Density-matrix bounds for H₃SiNCO as the C–O bond stretches, (10e, 8o)

The model geometry is C3v, with these bond lengths in Å: C–O 1.17; C–N 1.20; Si–N 1.72; each Si–H 1.49. Angles: O–C–N 180°, C–N–Si 180°, H1–Si–N 109°. From there C–O is set to r = 1, 1.17, 1.4, 1.7, 2, 2.3 and 2.9 Å, the pieces moving rigidly. At each point H is the Coulomb Hamiltonian of 10 electrons in the 8 natural orbitals of a ¹A′ CASSCF/6-31G solution, with 14 inner orbitals (12 a′, 2 a″) kept full. This finite model is defined by its integrals in double precision, and its lower bounds say nothing about the continuum.

Orbitals at 1.17 Å (Cs labels; main atomic weights):
1 (a′), 2 (a″): π(C–O, C–N); N 2p 47%, C 2p 41%
3 (a′): σ(C–O); O 2p 66%, C 2p 19%
4 (a′), 5 (a″): mixed; O 2p 68%, N 2p 27%
6 (a′), 7 (a″): π*(C–O, C–N); C 2p 55%, N 2p 21%
8 (a′): σ*(C–O); C 2s 36%, O 2p 23%, C 2p 15%, non-valence 12%

E(r) is H's lowest singlet eigenvalue, in millihartree (mEh) from −457.730 hartree. The correlation energy will mean its depth below the restricted Hartree–Fock solution of H that is reached from Φ, the closed-shell determinant of these orbitals with most weight in that state. How do the lower bounds hold up along this path, and do MP2 or coupled cluster fall below them?

Energy bounds are rounded outwards (lower ones down, upper ones up), and MP2, CCSD and CCSD(T) energies towards E. The bounds' gaps, and the percentages that follow, come from the printed numbers.

⟨H⟩ is linear in the one- and two-electron density matrices (the moments), so its minimum under conditions that every state obeys is a lower bound, here certified in interval arithmetic. The minimizing moments are called the optimum. With annihilators a, occupations n = a†a and their total N, ⟨B†B⟩ ≥ 0 for any linear combination B of monomials aa (D), a†a† (Q) or a†a (G). For aaa (T1) or a†aa (T2), the three-electron terms cancel in ⟨B†B + BB†⟩ ≥ 0. The moments are spin-invariant, and obey the sum rules ⟨X(N − 10)⟩ = ⟨XS_z⟩ = 0 for X = 1 or a†a.

Full CI gives the trial state Ψ (¹A′), which is numerically exact, so the gaps below are the lower bounds' own slack.
r | natural occupations | weight of Φ | correlation energy | E ≤
1 Å | 1.99 1.99 1.99 1.97 1.97 0.04 0.04 0.01 | 0.95 | 113 | −31.915
1.17 Å | 1.98 1.98 1.98 1.96 1.96 0.06 0.06 0.02 | 0.93 | 135 | −138.201
1.4 Å | 1.97 1.97 1.95 1.95 1.95 0.08 0.08 0.05 | 0.90 | 153 | −105.390
1.7 Å | 1.96 1.96 1.95 1.95 1.91 0.10 0.09 0.09 | 0.87 | 142 | −12.81
2 Å | 1.95 1.95 1.94 1.94 1.92 0.13 0.08 0.08 | 0.86 | 113 | 53.01
2.3 Å | 1.98 1.94 1.94 1.84 1.84 0.32 0.07 0.07 | 0.79 | 107 | 75.256
2.9 Å | 1.98 1.95 1.95 1.71 1.71 0.57 0.06 0.06 | 0.67 | 115 | 80.502

Lower bounds, with each gap as a share of the correlation energy:
r | DQ | DQG | DQG+T1 | DQG+T1+T2
1 Å | −487 (403%) | −36.44 (4.0%) | −35.59 (3.3%) | −32.202 (0.25%)
1.17 Å | −715 (427%) | −145.44 (5.4%) | −144.05 (4.3%) | −138.727 (0.39%)
1.4 Å | −836 (478%) | −118.01 (8.2%) | −114.97 (6.3%) | −106.767 (0.90%)
1.7 Å | −936 (650%) | −36.3 (17%) | −29.27 (12%) | −15.89 (2.2%)
2 Å | −1100 (1020%) | 19.4 (30%) | 32.5 (18%) | 49.75 (2.9%)
2.3 Å | −1294 (1280%) | 52.8 (21%) | 64.75 (9.8%) | 73.538 (1.6%)
2.9 Å | −1460 (1340%) | 67.20 (12%) | 76.25 (3.7%) | 79.397 (0.96%)
mean seconds | 0.1 | 0.2 | 0.6 | 4.5

Next is the DQG optimum, uncertified. An eigenvalue is the least value of a condition's mean square over B with coefficients of norm 1 (– if above −10⁻⁵). At 2 Å, 2.3 Å and 2.9 Å another singlet is so close that the optimum may resemble a mixture of states.
r | DQG gap | largest difference from Ψ's occupations | T1 eigenvalue | T2 eigenvalue | gap closed by T1
1 Å | 4.525 | 0.0041 | −0.0025 | −0.0030 | 19%
1.17 Å | 7.239 | 0.0073 | −0.0039 | −0.0051 | 19%
1.4 Å | 12.62 | 0.016 | −0.0085 | −0.014 | 24%
1.7 Å | 23.49 | 0.050 | −0.018 | −0.028 | 30%
2 Å | 33.61 | 0.13 | −0.022 | −0.043 | 39%
2.3 Å | 22.456 | 0.083 | −0.025 | −0.037 | 53%
2.9 Å | 13.302 | 0.045 | −0.020 | −0.025 | 68%

At 1.17 Å, Ψ has the leading weights |22222000⟩ 0.929, |22211110⟩ 0.017, |22202200⟩ 0.0080 (digits are occupations of that point's natural orbitals, in order). The DQG optimum violates T1, for example on orbitals 1 [π(C–O, C–N)], 3 [σ(C–O)], 4 [mixed] and 8 [σ*(C–O)]. Take B₁ = a₈↑a₄↑a₃↑ and B₂ = a₈↑a₃↑a₁↑ (braces are anticommutators).
rounded mean of | Ψ | DQG
{B₁†, B₁} = n₃↑n₄↑n₈↑ + (1−n₃↑)(1−n₄↑)(1−n₈↑) = 1 − n₃↑ − n₄↑ − n₈↑ + n₃↑n₄↑ + n₃↑n₈↑ + n₄↑n₈↑ | 0.0008 | 0.0002
{B₂†, B₂} = n₁↑n₃↑n₈↑ + (1−n₁↑)(1−n₃↑)(1−n₈↑) | 0.0007 | −0.0003
{B₁†, B₂} = −[n₃↑n₈↑ − (1−n₃↑)(1−n₈↑)]a†₄↑a₁↑ = (1 − n₃↑ − n₈↑)a†₄↑a₁↑ | 0.0002 | 0.0009
The last column's −0.0003 for B₂ is already impossible, and the cross term makes it worse. For B = B₁ − B₂, ⟨B†B + BB†⟩ = 0.0002 − 0.0003 − 2×0.0009 = −0.0019, against 0.0011 in Ψ. Alone, this 2×2 block gives E ≥ −145.38, closing 0.8% of the gap.

That optimum also violates T2, for example on orbitals 3 [σ(C–O)] and 8 [σ*(C–O)]. For B = a†₈↓a₈↑a₃↑, {B†, B} = n₃↑n₈↑(1−n₈↓) + (1−n₃↑)(1−n₈↑)n₈↓ = n₈↓ + n₃↑n₈↑ − n₃↑n₈↓ − n₈↑n₈↓ has the mean 0.0011 in Ψ, but −0.0010 in that optimum. Alone, this inequality gives E ≥ −145.41, closing 0.4% of the gap.

At 2 Å, where the DQG gap is largest in mEh, Ψ has the leading weights |22222000⟩ 0.858, |22112011⟩ 0.013, |20222200⟩ 0.011. The DQG optimum violates T2, for example on orbitals 3 [π(C–O, C–N)], 5 [σ(C–O)], 6 [σ*(C–O)] and 7 [π*(C–N)]. Take B₁ = a†₃↓a₇↑a₅↑ and B₂ = a†₅↓a₆↑a₅↑.
rounded mean of | Ψ | DQG
{B₁†, B₁} = (1−n₃↓)n₅↑n₇↑ + n₃↓(1−n₅↑)(1−n₇↑) = n₃↓ − n₃↓n₅↑ − n₃↓n₇↑ + n₅↑n₇↑ | 0.040 | 0.048
{B₂†, B₂} = n₅↑(1−n₅↓)n₆↑ + (1−n₅↑)n₅↓(1−n₆↑) | 0.005 | −0.003
{B₁†, B₂} = −[n₅↑ + (1−n₅↑)]a†₅↓a†₇↑a₆↑a₃↓ = −a†₅↓a†₇↑a₆↑a₃↓ | −0.007 | −0.019
The last column's −0.003 for B₂ is already impossible, and the cross term makes it worse. For B = B₁ + 2B₂, ⟨B†B + BB†⟩ = 0.048 − 4×0.003 − 4×0.019 = −0.040, against 0.032 in Ψ. Alone, this 2×2 block gives E ≥ 19.6, closing 0.6% of the gap.

That optimum also violates T1, for example on orbitals 4 [π(C–O, C–N)], 5 [σ(C–O)] and 8 [π*(C–N)]. Take B₁ = a₈↓a₅↑a₄↑ and B₂ = a₈↑a₅↓a₄↑.
rounded mean of | Ψ | DQG
{B₁†, B₁} = n₄↑n₅↑n₈↓ + (1−n₄↑)(1−n₅↑)(1−n₈↓) = 1 − n₄↑ − n₅↑ − n₈↓ + n₄↑n₅↑ + n₄↑n₈↓ + n₅↑n₈↓ | 0.018 | 0.005
{B₂†, B₂} = n₄↑n₅↓n₈↑ + (1−n₄↑)(1−n₅↓)(1−n₈↑) | 0.011 | 0.001
{B₁†, B₂} = [n₄↑ + (1−n₄↑)]a†₅↑a†₈↓a₈↑a₅↓ = a†₅↑a†₈↓a₈↑a₅↓ | 0.002 | 0.011
In the last column the cross term's size exceeds the Cauchy–Schwarz limit √(0.005×0.001) = 0.002. For B = B₁ − B₂, ⟨B†B + BB†⟩ = 0.005 + 0.001 − 2×0.011 = −0.016, against 0.025 in Ψ. Alone, this 2×2 block gains next to nothing.

At 2.9 Å, Ψ has the leading weights |22222000⟩ 0.671, |22220200⟩ 0.134, |22202200⟩ 0.134. The DQG optimum violates T1, for example on orbitals 1 [on C], 2 [π(C–N)] and 7 [π*(C–N)]. For B = a₇↑a₂↑a₁↓, {B†, B} = n₁↓n₂↑n₇↑ + (1−n₁↓)(1−n₂↑)(1−n₇↑) = 1 − n₁↓ − n₂↑ − n₇↑ + n₁↓n₂↑ + n₁↓n₇↑ + n₂↑n₇↑ has the mean 0.001 in Ψ, but −0.008 in that optimum. Alone, this inequality, the better of two tried, gives E ≥ 68.46, closing 9.5% of the gap.

MP2, CCSD (iterated from the CISD amplitudes) and CCSD(T) are floating-point values for the same H, on the restricted Hartree–Fock solution that Φ relaxes to.
r | HOMO–LUMO gap (hartree) | MP2 | CCSD | CCSD(T)
1 Å | 0.87 | −27.5 | −27.3 | −31.46
1.17 Å | 0.77 | −132.0 | −130.0 | −137.64
1.4 Å | 0.69 | −87.8 | −93.6 | −104.56
1.7 Å | 0.66 | 32.0 | −2.6 | −10.2
2 Å | 0.64 | 90.6 | 59.2 | 54.83
2.3 Å | 0.62 | 112.2 | 79.0 | 76.11
2.9 Å | 0.57 | 128.2 | 83.7 | 81.20
All the values shown lie above the upper bounds, and so above E.

One point's lower bound and another's upper bound enclose E(2.9 Å) − E(1.17 Å), which the trial energies put at 218.703.
conditions | at least | at most | width over that
DQG | 67.20 − (−138.201) = 205.401 | 80.502 − (−145.44) = 225.942 | 9.4%
DQG+T1 | 76.25 − (−138.201) = 214.451 | 80.502 − (−144.05) = 224.552 | 4.6%
DQG+T1+T2 | 79.397 − (−138.201) = 217.598 | 80.502 − (−138.727) = 219.229 | 0.75%
DQG proves that 1.17 Å is the lowest of these points in this orbital space, whereas DQ cannot rule out 1 Å, 1.4 Å, 1.7 Å, 2 Å, 2.3 Å or 2.9 Å.